From DQG towards DQG+T1+T2, one inequality at a time: trans-1,2-diaminoethylene (H₂NCHCHNH₂) with its C2–C1–N1–H2 dihedral at 60°, (6e, 6o)

The model geometry is Ci, with these bond lengths in Å: C1–N1, C2–N2 1.40; C1–C2 1.33; C1–H1, C2–H4 1.08; N1–H2, N2–H5 1.01; N1–H3, N2–H6 1.01. Angles: C2–C1–N1 125°, H1–C1–N1 114°, H2–N1–C1 112°, H3–N1–C1 113°. Dihedrals: C2–C1–N1–H2 −15°, H3–N1–C1–C2 −141°, H4–C2–C1–N1 4°, N2–C2–C1–N1 180°, H1–C1–N1–H2 about 169°. From there the two halves turn rigidly about C1–N1, until the dihedral C2–C1–N1–H2 is 60°. H is the Coulomb Hamiltonian of 6 electrons in the 6 natural orbitals of a singlet CASSCF/6-31G solution, with 13 inner orbitals kept full. This finite model is defined by its integrals in double precision, and its lower bounds say nothing about the continuum.

Orbitals (main atomic weights):
1: σ(C1–N1); N1 2p 44%, C1 2p 23%, N1 2s 15%
2: σ(C1–N1, N1–H2); N1 2p 57%, H2 1s 27%
3: π(C1–C2); C1 2p 52%, C2 2p 42%
4: π*(C1–C2); C2 2p 49%, C1 2p 44%
5: σ*(N1–H2); H2 1s 55%, N1 2p 25%
6: σ*(C1–N1); N1 2p 34%, C1 2p 32%, C1 2s 20%

The determinant Φ with occupations |222000⟩ lies at −188.0005 hartree. E is H's lowest singlet eigenvalue, in millihartree (mEh) from there, and −E will be called the correlation energy. Starting from the DQG lower bound, how much does each short violated inequality of type T1 or T2 buy?

Energy bounds are rounded outwards (lower ones down, upper ones up). The gaps and percentages that follow come from the printed numbers.

⟨H⟩ is linear in the one- and two-electron density matrices (the moments), so its minimum under conditions that every state obeys is a lower bound, here certified in interval arithmetic. The minimizing moments are called the optimum. With annihilators a, occupations n = a†a and their total N, ⟨B†B⟩ ≥ 0 for any linear combination B of monomials aa (D), a†a† (Q) or a†a (G). For aaa (T1) or a†aa (T2), the three-electron terms cancel in ⟨B†B + BB†⟩ ≥ 0. The moments are spin-invariant, and obey the sum rules ⟨X(N − 6)⟩ = ⟨XS_z⟩ = 0 for X = 1 or a†a.

Full CI (175 singlet functions) gives a state Ψ with the leading weights |222000⟩ 0.938, |220200⟩ 0.042, |202020⟩ 0.0039, |112002⟩ 0.0027, |112020⟩ 0.0026, |022002⟩ 0.0023 and occupations 1.983, 1.978, 1.912, 0.088, 0.020, 0.018. Ψ proves E ≤ −72.3179 and is numerically exact, so a lower bound's gap to that is its own slack. DQG gives E ≥ −76.60, a gap of 5.9% of the correlation energy, and DQG+T1+T2 gives E ≥ −72.3932 (0.10%, in 2.0 s). Each step below finds a few monomials that expose a violation in the last optimum, imposes the condition on all their combinations (a small block of its matrix), and minimizes again. Progress is given as a share of the way from DQG to DQG+T1+T2. Moments are uncertified, and those of the DQG optimum include the occupations 1.980, 1.978, 1.910, 0.090, 0.021, 0.021.

Step 1. The optimum violates T1 on orbitals 1 [σ(C1–N1)], 2 [σ(C1–N1, N1–H2)], 3 [π(C1–C2)], 4 [π*(C1–C2)] and 6 [σ*(C1–N1)]. Take B₁ = a₆↓a₆↑a₃↑, B₂ = a₆↑a₄↓a₂↑ and B₃ = a₆↑a₄↓a₁↑ (braces are anticommutators).
rounded mean of | Ψ | DQG
{B₁†, B₁} = n₃↑n₆↑n₆↓ + (1−n₃↑)(1−n₆↑)(1−n₆↓) = 1 − n₃↑ − n₆↑ − n₆↓ + n₃↑n₆↑ + n₃↑n₆↓ + n₆↑n₆↓ | 0.0491 | 0.0479
{B₂†, B₂} = n₂↑n₄↓n₆↑ + (1−n₂↑)(1−n₄↓)(1−n₆↑) | 0.0069 | 0.0048
{B₃†, B₃} = n₁↑n₄↓n₆↑ + (1−n₁↑)(1−n₄↓)(1−n₆↑) | 0.0040 | 0.0035
{B₁†, B₂} = −[n₆↑ + (1−n₆↑)]a†₃↑a†₆↓a₄↓a₂↑ = −a†₃↑a†₆↓a₄↓a₂↑ | 0.0034 | 0.0060
{B₁†, B₃} = −[n₆↑ + (1−n₆↑)]a†₃↑a†₆↓a₄↓a₁↑ = −a†₃↑a†₆↓a₄↓a₁↑ | −0.0038 | −0.0063
{B₂†, B₃} = [n₄↓n₆↑ − (1−n₄↓)(1−n₆↑)]a†₂↑a₁↑ = −(1 − n₄↓ − n₆↑)a†₂↑a₁↑ | 0.0042 | 0.0043
For B = B₁ − 3B₂ + 3B₃, the last column gives ⟨B†B + BB†⟩ = 0.0479 + 9×0.0048 + 9×0.0035 − 6×0.0060 − 6×0.0063 − 18×0.0043 = −0.0286, against 0.0284 in Ψ. Then E ≥ −76.52, up by 0.08, and 1.9% of the way.

Step 2. The optimum violates T2 on orbitals 1 [σ(C1–N1)], 2 [σ(C1–N1, N1–H2)], 4 [π*(C1–C2)] and 6 [σ*(C1–N1)]. Take B₁ = a†₄↓a₆↑a₂↑ and B₂ = a†₄↓a₆↑a₁↑.
rounded mean of | Ψ | after step 1
{B₁†, B₁} = n₂↑(1−n₄↓)n₆↑ + (1−n₂↑)n₄↓(1−n₆↑) = n₄↓ − n₂↑n₄↓ + n₂↑n₆↑ − n₄↓n₆↑ | 0.0047 | 0.0050
{B₂†, B₂} = n₁↑(1−n₄↓)n₆↑ + (1−n₁↑)n₄↓(1−n₆↑) | 0.0036 | 0.0038
{B₁†, B₂} = [(1−n₄↓)n₆↑ − n₄↓(1−n₆↑)]a†₂↑a₁↑ = −(n₄↓ − n₆↑)a†₂↑a₁↑ | 0.0037 | 0.0051
In the last column the cross term's size exceeds the Cauchy–Schwarz limit √(0.0050×0.0038) = 0.0044. For B = B₁ − B₂, ⟨B†B + BB†⟩ = 0.0050 + 0.0038 − 2×0.0051 = −0.0014, against 0.0009 in Ψ. Then E ≥ −76.40, up by 0.12, and 4.8% of the way.

Step 3. The optimum violates T1 on orbitals 1 [σ(C1–N1)], 2 [σ(C1–N1, N1–H2)] and 5 [σ*(N1–H2)]. Take B₁ = a₅↑a₁↓a₁↑ and B₂ = a₅↑a₂↑a₁↓.
rounded mean of | Ψ | after step 2
{B₁†, B₁} = n₁↑n₁↓n₅↑ + (1−n₁↑)(1−n₁↓)(1−n₅↑) = 1 − n₁↑ − n₁↓ − n₅↑ + n₁↑n₁↓ + n₁↑n₅↑ + n₁↓n₅↑ | 0.0080 | 0.0079
{B₂†, B₂} = n₁↓n₂↑n₅↑ + (1−n₁↓)(1−n₂↑)(1−n₅↑) | 0.0033 | 0.0018
{B₁†, B₂} = −[n₁↓n₅↑ − (1−n₁↓)(1−n₅↑)]a†₁↑a₂↑ = (1 − n₁↓ − n₅↑)a†₁↑a₂↑ | 0.0048 | 0.0046
In the last column the cross term's size exceeds the Cauchy–Schwarz limit √(0.0079×0.0018) = 0.0038. For B = B₁ − 2B₂, ⟨B†B + BB†⟩ = 0.0079 + 4×0.0018 − 4×0.0046 = −0.0033, against 0.0020 in Ψ. Then E ≥ −76.34, up by 0.06, and 6.2% of the way.

Step 4. The optimum violates T1 on orbitals 2 [σ(C1–N1, N1–H2)], 5 [σ*(N1–H2)] and 6 [σ*(C1–N1)]. Take B₁ = a₆↓a₆↑a₂↑ and B₂ = a₆↓a₅↑a₂↑.
rounded mean of | Ψ | after step 3
{B₁†, B₁} = n₂↑n₆↑n₆↓ + (1−n₂↑)(1−n₆↑)(1−n₆↓) = 1 − n₂↑ − n₆↑ − n₆↓ + n₂↑n₆↑ + n₂↑n₆↓ + n₆↑n₆↓ | 0.0097 | 0.0085
{B₂†, B₂} = n₂↑n₅↑n₆↓ + (1−n₂↑)(1−n₅↑)(1−n₆↓) | 0.0017 | 0.0007
{B₁†, B₂} = [n₂↑n₆↓ − (1−n₂↑)(1−n₆↓)]a†₆↑a₅↑ = −(1 − n₂↑ − n₆↓)a†₆↑a₅↑ | 0.0033 | 0.0038
In the last column the cross term's size exceeds the Cauchy–Schwarz limit √(0.0085×0.0007) = 0.0024. For B = B₁ − 2B₂, ⟨B†B + BB†⟩ = 0.0085 + 4×0.0007 − 4×0.0038 = −0.0039, against 0.0033 in Ψ. Then E ≥ −76.27, up by 0.07, and 7.8% of the way.

Step 5. The optimum violates T1 on orbitals 1 [σ(C1–N1)], 2 [σ(C1–N1, N1–H2)], 5 [σ*(N1–H2)] and 6 [σ*(C1–N1)]. Take B₁ = a₆↑a₂↑a₁↑ and B₂ = a₅↑a₂↑a₁↑.
rounded mean of | Ψ | after step 4
{B₁†, B₁} = n₁↑n₂↑n₆↑ + (1−n₁↑)(1−n₂↑)(1−n₆↑) = 1 − n₁↑ − n₂↑ − n₆↑ + n₁↑n₂↑ + n₁↑n₆↑ + n₂↑n₆↑ | 0.0004 | 0.0001
{B₂†, B₂} = n₁↑n₂↑n₅↑ + (1−n₁↑)(1−n₂↑)(1−n₅↑) | 0.0002 | 0.0000
{B₁†, B₂} = [n₁↑n₂↑ − (1−n₁↑)(1−n₂↑)]a†₆↑a₅↑ = −(1 − n₁↑ − n₂↑)a†₆↑a₅↑ | 0.0000 | −0.0006
In the last column B₂ has a mean square of about zero, which by Cauchy–Schwarz leaves no room for such a cross term. For B = B₁ + B₂, ⟨B†B + BB†⟩ = 0.0001 + 0.0000 − 2×0.0006 = −0.0011, against 0.0006 in Ψ. Then E ≥ −76.23, up by 0.04, and 8.8% of the way.

Step 6. The optimum violates T2 on orbitals 3 [π(C1–C2)], 4 [π*(C1–C2)] and 6 [σ*(C1–N1)]. Take B₁ = a†₄↓a₆↑a₃↓ and B₂ = a†₆↓a₄↑a₃↓.
rounded mean of | Ψ | after step 5
{B₁†, B₁} = n₃↓(1−n₄↓)n₆↑ + (1−n₃↓)n₄↓(1−n₆↑) = n₄↓ − n₃↓n₄↓ + n₃↓n₆↑ − n₄↓n₆↑ | 0.0505 | 0.0482
{B₂†, B₂} = n₃↓n₄↑(1−n₆↓) + (1−n₃↓)(1−n₄↑)n₆↓ | 0.0004 | −0.0002
{B₁†, B₂} = −[n₃↓ + (1−n₃↓)]a†₆↑a†₆↓a₄↓a₄↑ = −a†₆↑a†₆↓a₄↓a₄↑ | −0.0018 | −0.0054
The last column's −0.0002 for B₂ is already impossible, and the cross term makes it worse. For B = B₁ + 6B₂, ⟨B†B + BB†⟩ = 0.0482 − 36×0.0002 − 12×0.0054 = −0.0238, against 0.0433 in Ψ. Then E ≥ −76.20, up by 0.03, and 9.5% of the way.

Step 7. The optimum violates T1 on orbitals 2 [σ(C1–N1, N1–H2)], 3 [π(C1–C2)], 4 [π*(C1–C2)] and 6 [σ*(C1–N1)]. Take B₁ = a₆↑a₃↓a₃↑ and B₂ = a₄↑a₃↑a₂↓.
rounded mean of | Ψ | after step 6
{B₁†, B₁} = n₃↑n₃↓n₆↑ + (1−n₃↑)(1−n₃↓)(1−n₆↑) = 1 − n₃↑ − n₃↓ − n₆↑ + n₃↑n₃↓ + n₃↑n₆↑ + n₃↓n₆↑ | 0.0504 | 0.0489
{B₂†, B₂} = n₂↓n₃↑n₄↑ + (1−n₂↓)(1−n₃↑)(1−n₄↑) | 0.0007 | −0.0001
{B₁†, B₂} = −[n₃↑ + (1−n₃↑)]a†₃↓a†₆↑a₄↑a₂↓ = −a†₃↓a†₆↑a₄↑a₂↓ | 0.0034 | 0.0048
The last column's −0.0001 for B₂ is already impossible, and the cross term makes it worse. For B = B₁ − 7B₂, ⟨B†B + BB†⟩ = 0.0489 − 49×0.0001 − 14×0.0048 = −0.0232, against 0.0371 in Ψ. Then E ≥ −76.18, up by 0.02, and 10% of the way.

Step 8. The optimum violates T1 on orbitals 2 [σ(C1–N1, N1–H2)], 3 [π(C1–C2)], 4 [π*(C1–C2)] and 6 [σ*(C1–N1)]. Take B₁ = a₆↓a₄↑a₂↑ and B₂ = a₆↓a₄↑a₃↑.
rounded mean of | Ψ | after step 7
{B₁†, B₁} = n₂↑n₄↑n₆↓ + (1−n₂↑)(1−n₄↑)(1−n₆↓) = 1 − n₂↑ − n₄↑ − n₆↓ + n₂↑n₄↑ + n₂↑n₆↓ + n₄↑n₆↓ | 0.0073 | 0.0054
{B₂†, B₂} = n₃↑n₄↑n₆↓ + (1−n₃↑)(1−n₄↑)(1−n₆↓) | 0.0009 | 0.0003
{B₁†, B₂} = [n₄↑n₆↓ − (1−n₄↑)(1−n₆↓)]a†₂↑a₃↑ = −(1 − n₄↑ − n₆↓)a†₂↑a₃↑ | −0.0010 | −0.0024
In the last column the cross term's size exceeds the Cauchy–Schwarz limit √(0.0054×0.0003) = 0.0013. For B = B₁ + 2B₂, ⟨B†B + BB†⟩ = 0.0054 + 4×0.0003 − 4×0.0024 = −0.0030, against 0.0069 in Ψ. Then E ≥ −76.15, up by 0.03, and 11% of the way.

Some later steps, taken in the same way:
step | type | the block's lowest eigenvalue | E ≥ | of the way | gap over −E
10 | T1 | −0.00065 | −76.03 | 14% | 5.1%
15 | T1 | −0.00067 | −75.84 | 18% | 4.9%
20 | T1 | −0.00044 | −75.70 | 21% | 4.7%
30 | T2 | −0.00038 | −75.52 | 26% | 4.4%
40 | T1 | −0.00030 | −75.33 | 30% | 4.2%

At step 10, withdrawing the block of step 1, 2, 3, 4, 5, 6, 7 or 8 would cost 0.21, 0.13, 0.05, 0.01, 0.02, under 0.01, 0.06 or 0.03 mEh. After step 40, the whole matrices still have an eigenvalue of −0.0029 in T1 and −0.0047 in T2.